12 repelling beads joined by 15 springs

Classical beads a to l move in three dimensions. Each of the springs ab, ai, bc, bi, cd, ce, cl, de, ef, fg, fh, fk, gh, hi, ij has the energy r²/2, and each of the 66 pairs of beads adds −ln r, r being their distance. Springs can cross. Enclose the lowest energy E₀.

Bounds are rounded outwards (lower ones down, upper ones up), the best c down, and energies in other dimensions up. Gaps come from the printed bounds.

For any w > 0, −ln r ≥ m(w) − wr²/2 with m = (1 + ln w)/2, and equality at w = 1/r². Giving each pair a weight w leaves Σ m(w) plus a quadratic form in the positions, with the matrix Ω = L − L(w), where L is the springs' graph Laplacian and L(w) that of the weights. So Ω ⪰ 0 proves E₀ ≥ Σ m(w).

Equal weights. The degrees are 2, 3, 4, 2, 3, 4, 2, 3, 4, 1, 1, 1, and det(λ − L) = λ(λ³ − 10λ² + 28λ − 20)(λ⁴ − 10λ³ + 31λ² − 32λ + 9)². Its lowest nonzero root, 0.45074, must cover the eigenvalue 12w of L(w), so w = 0.03756 (rounded down) and E₀ ≥ −75.30.

Paths. There are 15, 21, 21, 9 pairs at graph distances D = 1, 2, 3, 4. Try w = c/D². By Cauchy–Schwarz a pair's r² is at most D times the sum of r² along a shortest path, so it loads each spring there by c/D, shared equally among such paths. The loads, divided by c, are
bc ef hi: 1 + 5/2 + (15/2)/3 + (7/2)/4 = 6.875
bi ce fh: 1 + 3/2 + (11/2)/3 + (7/2)/4 = 5.2083
cl fk ij: 1 + 3/2 + 3/3 + 4/4 = 4.5
ai cd fg: 1 + 2/2 + 2/3 + 1/4 = 2.9167
ab de gh: 1 + 1/2 + 3/3 = 2.5
Loads up to 1 keep Ω ⪰ 0, so c ≈ 0.1455. The unrounded c gives m ≈ −0.4639, −1.1571, −1.5626, −1.8502 and E₀ ≥ −80.73. Testing Ω directly allows c = 0.2362, for −64.73.

Free weights. E is convex in the Gram matrix of the beads, so its minimum in 11 dimensions is easy to find, and its unrounded distances give the best w, here rounded down.
pairs | D | r | w | m
ab de gh | 1 | 1.481 | 0.455 | 0.10627
ai cd fg | 1 | 1.495 | 0.447 | 0.09740
bc ef hi | 1 | 2.956 | 0.114 | −0.58578
bi ce fh | 1 | 2.109 | 0.224 | −0.24805
cl fk ij | 1 | 2.094 | 0.228 | −0.23920
ac df gi | 2 | 4.432 | 0.0509 | −0.98895
ah bd eg | 2 | 4.253 | 0.0552 | −0.94840
aj dl gk | 2 | 2.651 | 0.142 | −0.47596
be bh eh | 2 | 3.889 | 0.0661 | −0.85829
bj el hk | 2 | 3.929 | 0.0647 | −0.86900
bl ek hj | 2 | 4.450 | 0.0504 | −0.99388
cf ci fi | 2 | 4.783 | 0.0437 | −1.06520
ad ag dg | 3 | 5.728 | 0.0304 | −1.24666
ae bg dh | 3 | 5.259 | 0.0361 | −1.16073
af cg di | 3 | 5.816 | 0.0295 | −1.26168
al dk gj | 3 | 5.786 | 0.0298 | −1.25662
bf ch ei | 3 | 4.982 | 0.0402 | −1.10694
cj fl ik | 3 | 6.799 | 0.0216 | −1.41753
ck fj il | 3 | 6.506 | 0.0236 | −1.37325
ak dj gl | 4 | 7.898 | 0.016 | −1.56758
bk ej hl | 4 | 7.068 | 0.02 | −1.45601
jk jl kl | 4 | 8.371 | 0.0142 | −1.62726
Ω has the diagonal 0.678, 1.808, 2.734, 0.678, 1.808, 2.734, 0.678, 1.808, 2.734, 0.376, 0.376, 0.376, and exact elimination finds only the positive pivots 0.678, 1.37, 2.21, 0.556, 0.639, 1.76, 0.548, 0.566, 0.581, 0.001, 0.0008. So E₀ ≥ −61.630. Weights of 14 digits (0.01 s) give −61.571931, and with the best of 150 descents in 3D,
−61.571931 ≤ E₀ ≤ −61.571930.

Relative to the spring energy, which the virial theorem fixes at 33, the gap is 42% with equal weights, 58% with paths, 9.6% with the best c and under 0.0001% with free weights. The relaxed optimum spans 2 dimensions (numerically), with Σx² = 70.4, 70.4 along its principal axes. In a ground state the form ½ Σ Ω_ij x_i·x_j of the 14-digit weights can't exceed their gap, 1×10⁻⁶. Past its lowest 3, the eigenvalues of that Ω exceed 0.25, so the squared distances from a plane sum to at most 8×10⁻⁶. In 1D the best found is −45.661.